Combining N-representability conditions on a budget: 5 electrons in 7 orbitals of CH₃CH₂···H···BeH with H1 1.79 Å from C2 and 1.32 Å from Be

The reacting complex CH₃CH₂···H···BeH, with H1 1.79 Å from C2 and 1.32 Å from Be, in a straight line. Its heavy atoms lie in the xy plane. Bond lengths in Å: Be–H10 1.28. We keep 5 electrons in 7 localized ROHF/6-31G orbitals of the doublet, and freeze the other 18. Filled in the mean field: 1 = σ(H1–Be), 2 = σ(Be–H10). Half filled: 3 = sp(C2). Empty: 4 = pz(Be), 5 = p(Be), 6 = σ*(Be–H10), 7 = σ*(H1–Be).

H = Σ h_pq E_pq + ½ Σ (pq|rs)(E_pq E_rs − δ_qr E_ps), where E_pq = a_p†a_q + b_p†b_q, and a and b annihilate up and down electrons. Our bounds are for this finite model, defined by these rounded integrals, with h_pq = h_qp, (pq|rs) = (qp|rs) = (rs|pq) and all others zero. Repulsion integrals under 8 were replaced by their mean field. All energies are in millihartree.
h11 = −1822, h22 = −1669, h33 = −1256, h44 = −1306, h55 = −1307, h66 = −945, h77 = −1053, h12 = −6, h13 = 42, h16 = 9, h17 = −121, h23 = −12, h26 = 31, h27 = 4, h35 = 1, h36 = 3, h37 = −77, h57 = 1, h67 = 190
(11|11) = 547, (11|22) = 237, (11|33) = 327, (11|44) = 318, (11|55) = 318, (11|66) = 255, (11|77) = 529, (22|22) = 569, (22|33) = 153, (22|44) = 329, (22|55) = 329, (22|66) = 534, (22|77) = 253, (33|33) = 538, (33|44) = 195, (33|55) = 195, (33|66) = 163, (33|77) = 310, (44|44) = 365, (44|55) = 326, (44|66) = 328, (44|77) = 319, (55|55) = 366, (55|66) = 328, (55|77) = 319, (66|66) = 538, (66|77) = 267, (77|77) = 552
(13|13) = 45, (14|14) = 27, (15|15) = 27, (17|17) = 127, (24|24) = 29, (25|25) = 29, (26|26) = 128, (37|37) = 25, (45|45) = 20, (46|46) = 29, (47|47) = 26, (56|56) = 29, (57|57) = 26
(11|12) = −8, (11|13) = −46, (11|16) = −29, (11|17) = 118, (11|26) = 31, (11|27) = −17, (11|36) = 15, (11|37) = 8, (11|67) = 12, (22|12) = −8, (22|13) = −36, (22|16) = 15, (22|17) = −26, (22|23) = 22, (22|26) = −107, (22|27) = 21, (22|36) = −23, (22|37) = 30, (22|67) = 18, (33|13) = 76, (33|17) = 44, (33|23) = −10, (33|26) = 13, (33|36) = 28, (33|37) = −65, (44|13) = −47, (44|17) = −23, (44|26) = 31, (44|37) = 35, (55|13) = −47, (55|17) = −23, (55|26) = 31, (55|37) = 35, (66|13) = −38, (66|16) = 13, (66|17) = −24, (66|23) = 20, (66|26) = −119, (66|27) = 12, (66|36) = −22, (66|37) = 30, (66|67) = 18, (77|13) = −43, (77|16) = −20, (77|17) = 139, (77|26) = 30, (77|27) = −16, (77|36) = 11, (77|67) = 13
(12|17) = −9, (12|26) = 9, (13|37) = −25, (14|24) = 15, (14|34) = −12, (14|46) = 14, (14|47) = −24, (15|25) = 15, (15|35) = −12, (15|56) = 14, (15|57) = −24, (17|37) = −20, (23|26) = −12, (24|46) = 26, (24|47) = −15, (25|56) = 26, (25|57) = −15, (26|36) = 10, (34|46) = −8, (34|47) = 12, (35|56) = −8, (35|57) = 12, (46|47) = −15, (56|57) = −15

What is the best lower bound on the energy E of the lowest doublet that we can find, if the conditions that we add to P, Q and G may cost 1500 in all? The variational 2-RDM (two-electron reduced density matrix) lower bound, or bootstrap, is a semidefinite program. Its unknowns are the one- and two-body moments (expectation values), and it minimizes ⟨H⟩ under conditions that the true state meets. The moments that it finds, the minimizer, need not be those of any state. They can be taken real, and averaged over spin rotations and the changes of orbitals' signs that leave H unchanged. For an open shell, averaging over rotations makes the program smaller but the bound weaker. We start with the sum rules ⟨N⟩ = 5, ⟨E_pq N⟩ = 5⟨E_pq⟩ and ⟨S²⟩ = ¾, and with ⟨O†O⟩ ≥ 0 for every O that removes two electrons (the P condition), adds two (Q) or moves one (G).

For orbital 1, say, n1 = E11, m1 = 2 − n1, q1 = n1 − 1, S1 is its spin, and z1, s1 and d1 project on zero, single and double occupation. A configuration lists the number of electrons in each orbital. The upper bound comes from a truncated configuration-interaction (CI) trial state, here multireference CISD (up to two electrons moved from 2210000 or 2010020), at −5287.815. Its main configurations, with their weights rounded down, are 2210000 97.5%, 2010020 0.74%, 0210002 0.68%, 1210001 0.27%, 1110200 0.10%, 1112000 0.10%. We build several such states with the help of full CI, which is affordable here, and pick one with a small error. Full CI also guides the search, by showing how much is left to gain. Numbers are computed in floating point unless they are called proved. Proved bounds are rounded outwards. Unproved energies and gains can be off by 1 in their last digit, as we round them so that they add up. Working uses the printed numbers, an expectation value given without working uses the unrounded moments, and a 0 may be a small number rounded.

P, Q and G give −5293.278, which leaves a gap of 5.463. We show a few of the moments, rounded, in units of 10⁻⁴. We mostly pick ones that differ a lot from the trial state's, or that a test below depends on.
moment | meaning | trial state | minimizer
q3 | excess electrons in sp(C2) | −11 | −131
z1 | σ(H1–Be) empty | 85 | 130
S1·S2 | spin correlation of σ(H1–Be) and σ(Be–H10) | −16 | 19
S1·S3 | spin correlation of σ(H1–Be) and sp(C2) | −18 | −143
S2·S3 | spin correlation of σ(Be–H10) and sp(C2) | 1 | 19
E31 | an electron from σ(H1–Be) to sp(C2) | 98 | 322
E71 | an electron from σ(H1–Be) to σ*(H1–Be) | −40 | −30
Against the trial state, the minimizer changes the terms of H that move no electrons by +12.62. Among the others, it saves most on moving an electron from σ(H1–Be) to sp(C2) (−4.12), then an electron from σ(H1–Be) to σ*(H1–Be) (−2.68), then a pair from σ(H1–Be) to σ*(H1–Be) (−2.23).

Erdahl's T1 condition is ⟨O†O + OO†⟩ ≥ 0 for any sum O of products of three annihilators. The three-body terms cancel. T2 is like T1, but for products of a creator followed by two annihilators. The negative eigenvalues of the whole T1 matrix, over spin orbitals, add up to −837 in those units, with most weight on products of the orbitals 137 (27%), 236 (7%), 135 (6%) and 127 (6%). Those of T2 add up to −5385, led by 1†13 (8%), 1†26 (4%), 3†17 (4%) and 2†17 (3%).

To find the numbered tests, we scan thousands of simple inequalities at the minimizer, and pick a few that it breaks, favouring short ones with a large estimated gain.

(1) An odd number of electrons in sp(C2) leaves a net spin. With Y = q3 and T = 2 S1 + S3, Y + 2Tz is odd, so its square is at least 1, and averaging over rotations gives 3Y² + 4T² ≥ 3.
⟨Y²⟩ = ⟨1 − s3⟩ = 10000 − 9861 = 139
⟨T²⟩ = ⟨3 s1 + ¾ s3 + 4 S1·S3⟩ = 3(46) + ¾(9861) + 4(−143) ≈ 6962
⟨3Y² + 4T² − 3⟩ = 3(139) + 4(6962) − 30000 = −1735, which is impossible. The trial state gives 441.

(2) While σ(Be–H10) holds one electron, the other orbitals have spin 0 or 1, to make ½ in all. Then S2·S = ½(S² + S2² − (S − S2)²) is ¾ or −¼. So S2·S ≤ ¾ s2.
⟨S2·S⟩ = ⟨¾ s2 + S1·S2 + S2·S3 + S2·S4 + S2·S5 + S2·S6 + S2·S7⟩ = ¾(38) + 19 + 19 + 7 + 8 + 2 + 8 = 91.5
⟨¾ s2 − S2·S⟩ = ¾(38) − 91.5 = −63, which is impossible. The trial state gives 15.1. Mixing in 63/78.1 ≈ 81% of the trial state would repair it, so alone it can close at most that much of the gap.

(3) An odd number of electrons in sp(C2) leaves a net spin. With Y = q3 and T = 2 S1 + S3 − 2 S5, Y + 2Tz is odd, so 3Y² + 4T² ≥ 3.
⟨Y²⟩ = ⟨1 − s3⟩ = 10000 − 9861 = 139
⟨T²⟩ = ⟨3 s1 + ¾ s3 + 3 s5 + 4 S1·S3 − 8 S1·S5 − 4 S3·S5⟩ = 3(46) + ¾(9861) + 3(15) + 4(−143) − 8(6) − 4(4) ≈ 6943
⟨3Y² + 4T² − 3⟩ = 3(139) + 4(6943) − 30000 = −1811, which is impossible. The trial state gives 445.

(4) The spin of σ(H1–Be) can't pair fully with σ(Be–H10) and sp(C2) at once. They have spin j ≤ 1, and its product with a spin ½ is at least −(j + 1)/2. So S1·(S2 + S3) ≥ −s1.
⟨s1 + S1·S2 + S1·S3⟩ = 46 + 19 + (−143) = −78, which is impossible. The trial state gives 26.8.

T2′ extends T2 by letting each of its two squares add its own single annihilators, on any of the same orbitals, to O. Braces limit O to some orbitals. Three sets in braces give the orbitals for each of O's three factors. Doublet or quartet limits O to that spin. We can ask that a few orbitals have a positive reduced density matrix, with only the electron numbers and spins that the other orbitals can complete. Its higher moments are new unknowns, shared with any other condition on those orbitals.
A condition's cost is its number of Lagrange multipliers: one for an equation or inequality, and r(r + 1)/2 for each spin block with r rows, which makes 3724 for P, Q and G. Its least eigenvalue is that of its matrix at the current minimizer, in the moments' units, with a row for each distinct product of operators. Its gain is the rise in the bound when we add it and solve again. A density matrix has a row for each allowed state. Higher moments are chosen to make the least eigenvalue as large as possible, even where kept conditions share them.
These are the candidates, each tried on its own. Some come from the tests. The others are of types drawn at random, with any orbitals picked from many choices for a large estimated gain, at this minimizer or at the one with another candidate added.
condition | cost | least eigenvalue | gain
(a) (2) alone | 1 | – | 0.150
(b) T2′ on {1,2} | 81 | −38 | 0.144
(c) density matrix of {1,2,3} | 104 | −6.8 | 0.831
(d) density matrix of {2,3,6} | 104 | −3.8 | 0.168
(e) T1 on {1,2,3,7} | 220 | −48 | 0.978
(f) quartet T2 on {1,3,6,7} | 300 | −87 | 1.028
(g) density matrices of {1,2,6}, {1,2,7} and {1,3,7} | 312 | −5.3 | 2.794
(h) T2′ on {1,2}†{2,6}{1,3,6} | 520 | −42 | 0.623

Do the gains add? We try some pairs.
conditions | cost | sum of their gains | gain together
(a) and (b) | 82 | 0.294 | 0.277
(a) and (c) | 105 | 0.981 | 0.832
(a) and (f) | 301 | 1.178 | 1.028
(a) and (h) | 521 | 0.773 | 0.729
(b) and (h) | 601 | 0.767 | 0.623
(c) and (d) | 208 | 0.999 | 0.890
(c) and (e) | 324 | 1.809 | 1.350
(c) and (g) | 416 | 3.625 | 3.043
(e) and (f) | 520 | 2.006 | 1.673
(e) and (g) | 532 | 3.772 | 2.815
(e) and (h) | 740 | 1.601 | 1.661
(g) and (h) | 832 | 3.417 | 2.830
Of these pairs, (e) and (g) overlap most, by 0.957. (e) and (h) help each other most, by 0.060.

These are all the combinations that fit the budget and leave no room for another candidate.
conditions | cost | sum of their gains | gain together
(a), (b), (c), (d), (e), (f) and (g) | 1122 | 6.093 | 3.454
(a), (b), (c), (d), (e), (f) and (h) | 1330 | 3.922 | 2.330
(a), (b), (c), (d), (e), (g) and (h) | 1342 | 5.688 | 3.143
(a), (b), (c), (d), (f), (g) and (h) | 1422 | 5.738 | 3.457
(a), (b), (e), (f), (g) and (h) | 1434 | 5.717 | 3.142
(a), (c), (e), (f), (g) and (h) | 1457 | 6.404 | 3.354
(a), (d), (e), (f), (g) and (h) | 1457 | 5.741 | 3.300
We keep (a), (b), (c), (d), (f), (g) and (h). Adding up the separate gains would have chosen (a), (c), (e), (f), (g) and (h), and lost 0.103.

The gap is now 2.006. What is still wrong with the minimizer?
moment | meaning | trial state | minimizer
d5 | p(Be) doubly occupied | 28 | 43
s3 | sp(C2) singly occupied | 9984 | 9944
m1m2 | holes in σ(H1–Be) times holes in σ(Be–H10) | 26 | 107
S3·S4 | spin correlation of sp(C2) and pz(Be) | 0 | 6
E76 | an electron from σ*(Be–H10) to σ*(H1–Be) | −54 | −80
Against the trial state, the minimizer changes the terms of H that move no electrons by +5.93. Among the others, it saves most on moving an electron from σ*(Be–H10) to σ*(H1–Be) (−1.29), then an electron from σ(H1–Be) to sp(C2) (−1.09), then an electron from σ(H1–Be) to σ*(H1–Be) (−1.07).

The negative eigenvalues of T1 add up to −128, led by 133 (12%), 137 (10%), 225 (9%) and 117 (8%). Those of T2 add up to −942, led by 1†26 (4%), 1†13 (4%), 3†26 (3%) and 7†37 (3%).

(5) Let T = S4 + S5, the spin of pz(Be) and p(Be), and R = S − T. They must couple to spin ½, so T·S = ½(S² + T² − R²) is 0 if T² = 0, and otherwise has these ranges: T² = ¾, −¼ to ¾; T² = 2, −½ to 1. So T² − T·S ≥ 0.
⟨T·R⟩ = ⟨S1·S4 + S2·S4 + S3·S4 + S4·S6 + S4·S7 + S1·S5 + S2·S5 + S3·S5 + S5·S6 + S5·S7⟩ = 1 + 0 + 6 + 1 + 5 + 2 + 4 + 5 + 2 + 5 = 31
With T·S = T² + T·R, ⟨T² − T·S⟩ = ⟨−T·R⟩ = −31, which is impossible. The trial state gives 0.

(6) The spin of σ*(H1–Be) can couple to p(Be) only while that holds one electron, and S5·S7 is −¾ in a singlet and ¼ in a triplet. So S5·S7 ≤ ¼ s5.
⟨¼ s5 − S5·S7⟩ = ¼(7) − 5 = −3.25, which is impossible. The trial state gives 0.1.

Leaving out each addition in turn would lose 0.000, 0.000, 0.190, 0.104, 0.317, 1.675 and 0.005. So T2′ on {1,2}, for one, could now be dropped. For comparison, P, Q and G would leave 2.614 with all of T1 at a cost of 6958, or 0.300 with all of T2′ at a cost of 74781.

For the member of the multiplet with Sz = S, which S₊ annihilates, instead of the average over rotations, P, Q and G alone would cost 10675 and leave an energy gap of 2.210.

For the conditions that we kept, the Lagrange multipliers write H as a constant plus terms with nonnegative expectation values (a sum-of-squares certificate, too long to print). Rounding them and the trial state, checking in exact arithmetic and rounding the result outwards proves −5289.821 ≤ E ≤ −5287.814.
Evaluating the certificate in the trial state shows where the remaining gap is, rounded so as to add up: 0.292 in P, 0.183 in Q, 0.524 in G, 0.130 in the density matrix of {1,2,3}, 0.087 in the density matrix of {2,3,6}, 0.154 in quartet T2 on {1,3,6,7}, 0.615 in the density matrices of {1,2,6}, {1,2,7} and {1,3,7} and 0.021 in T2′ on {1,2}†{2,6}{1,3,6}. The other conditions have under 0.001 each. Full CI gives −5288.007, so 0.192 of the gap is the trial state's own error.